Quantum bond vibrations in a C₁₈H₁₄ skeleton with one four-membered ring and two six-membered rings

In a Su–Schrieffer–Heeger model without Coulomb terms, 18 π electrons in all, each of spin ½, move on 18 carbon atoms, bonded along 1–2–3–4–5–6–7–8–9–10–11–12–5, 7–10, 9–13–14–15–16–17–18–13. The one-electron matrix h has −t on each of the 20 bonds, and each t is the coordinate of its own untruncated oscillator, with the potential (t − 1)²/κ and the quantum ω. In units of an unstrained bond's hopping, κ = 0.8 and ω = 0.1. Enclose the ground energy E, counted from the free oscillators' zero-point energy.

Bounds are rounded outwards (lower ones down, upper ones up), and both terms of a bond's energy are rounded so as to lower it. The tables' gaps come from the printed numbers.

At t = 1, det(x + h) = (x − 1)(x + 1)(x¹⁶ − 19x¹⁴ + 142x¹² − 537x¹⁰ + 1099x⁸ − 1203x⁶ + 641x⁴ − 126x² + 4). The occupied Hückel levels are −2.496, −2.081, −1.837, −1.472, −1.158, −1.090, −1.000, −0.572, −0.197, which before rounding give −23.807. A Lewis structure that doubles 1–2, 3–4, 5–12, 6–7, 8–9, 10–11, 13–18, 14–15, 16–17, at t = 1.8, gives E ≤ −9·2.8 = −25.2.

At any geometry the electrons' energy is at least −tr|X|, with X = h − μ, and tr|X| ≤ tr(A + XA⁻¹X)/2 for every matrix A > 0. That is quadratic in the t's, so H lies above a set of softened harmonic oscillators. For μ = 0 and a diagonal A, each atom adds −A/2. A bond gains −ct², with c the mean of 1/A on its two atoms, and its ground energy is −c/(1 − κc) + (ω/2)(√(1 − κc) − 1).
A = 2.3, as in McClelland's bound, gives E ≥ −18·1.15 − 20(0.6667 + 0.0097) = −34.228. Better, take A = 1.7 on the one atom with one bond, 2.2 on the twelve atoms with two bonds and 2.6 on the five atoms with three bonds:
one bond of type 1–2: c = 195/374, 1 − κc = 109/187, energy −0.8945 − 0.0119
seven bonds of type 2–2: c = 5/11, 1 − κc = 7/11, energy −0.7143 − 0.0102
nine bonds of type 2–3: c = 60/143, 1 − κc = 95/143, energy −0.6316 − 0.0093
three bonds of type 3–3: c = 5/13, 1 − κc = 9/13, energy −0.5556 − 0.0084
So E ≥ −(1·1.7 + 12·2.2 + 5·2.6)/2 − 1·0.9064 − 7·0.7245 − 9·0.6409 − 3·0.564 = −33.988.

From above, relaxing the bonds to t = 1 + κp, with p the bond order, moves the levels to −3.54, −3.12, −2.70, −2.23, −1.68, −1.66, −1.54, −1.07, −0.62, at an elastic cost of 6.311. From the unrounded levels, that determinant gives E ≤ −30.010, and mixing in states with one phonon and one electron–hole pair gives E ≤ −30.076 (30 ms). The unrounded levels' HOMO–LUMO gap goes from 0.394 to 1.241. The tables give upper minus lower bound relative to the upper bound's gain over Hückel, here 6.269. The choice A = |X|, with μ at the Fermi level, makes the inequality exact at one geometry. At the relaxed one its diagonal is 1.61, 2.10, 1.95, 1.94, 2.29, 1.95, 2.19, 1.72, 2.12, 2.11, 2.03, 1.92, 2.31, 1.98, 2.05, 2.01, 2.05, 1.98. The first two rows are worked above, and each later bound is a separate certificate with a full matrix A.
A | E ≥ | gap
a number | −34.228 | 66%
by number of bonds | −33.988 | 62%
|X| with every t ≈ 1.47 | no bound: the oscillators are unstable | undefined
|X| at the relaxed geometry | −30.326 | 4.0%
optimized (9 ms) | −30.321 | 3.9%

At the relaxed geometry the comparison potential touches the true one and is convex, so for classical nuclei that geometry is the global minimum (to 10⁻⁶ in energy). The optimized A leaves frequencies of 0.34 to 0.84 times ω. Against the determinant it loses 0.311, 1.5% of that in the potential's minimum and 98.5% in zero-point energy, while the phonon admixture gains 0.066. Uncertified:
bonds | Hückel p | relaxed t | mean t in the lower bound
1–2 | 0.87 | 1.74 | 1.73
2–3 | 0.49 | 1.30 | 1.31
3–4 | 0.78 | 1.69 | 1.68
4–5 | 0.46 | 1.30 | 1.31
5–6 | 0.51 | 1.42 | 1.43
5–12 | 0.64 | 1.55 | 1.53
6–7 | 0.73 | 1.60 | 1.58
7–8 | 0.28 | 1.15 | 1.18
7–10 | 0.53 | 1.44 | 1.42
8–9 | 0.79 | 1.71 | 1.66
9–10 | 0.22 | 1.12 | 1.14
9–13 | 0.43 | 1.28 | 1.29
10–11 | 0.71 | 1.59 | 1.57
11–12 | 0.60 | 1.47 | 1.48
13–14, 13–18 | 0.60 | 1.50 | 1.49
14–15, 17–18 | 0.68 | 1.54 | 1.54
15–16, 16–17 | 0.65 | 1.53 | 1.52

one change | range of relaxed t | E ≥, relaxed A | E ≥, optimized A | E ≤ | gap
ω = 0.03 | as above | −30.106 | −30.105 | −30.031 | 1.2%
ω = 0.3 | as above | −30.956 | −30.916 | −30.192 | 11%
ω = 0.5 | as above | −31.586 | −31.483 | −30.291 | 18%
ω = 1 | as above | −33.160 | −32.805 | −30.490 | 35%
κ = 0.1 | 1.02 to 1.09 | −24.629 | −24.628 | −24.581 | 6.1%
κ = 0.2 | 1.04 to 1.18 | −25.446 | −25.444 | −25.358 | 5.5%
κ = 0.3 | 1.06 to 1.27 | −26.260 | −26.258 | −26.138 | 5.1%
κ = 1.2 | 1.15 to 2.13 | unstable | −33.586 | −33.269 | 3.4%
κ = 1.5 | 1.17 to 2.43 | unstable | −36.046 | −35.683 | 3.1%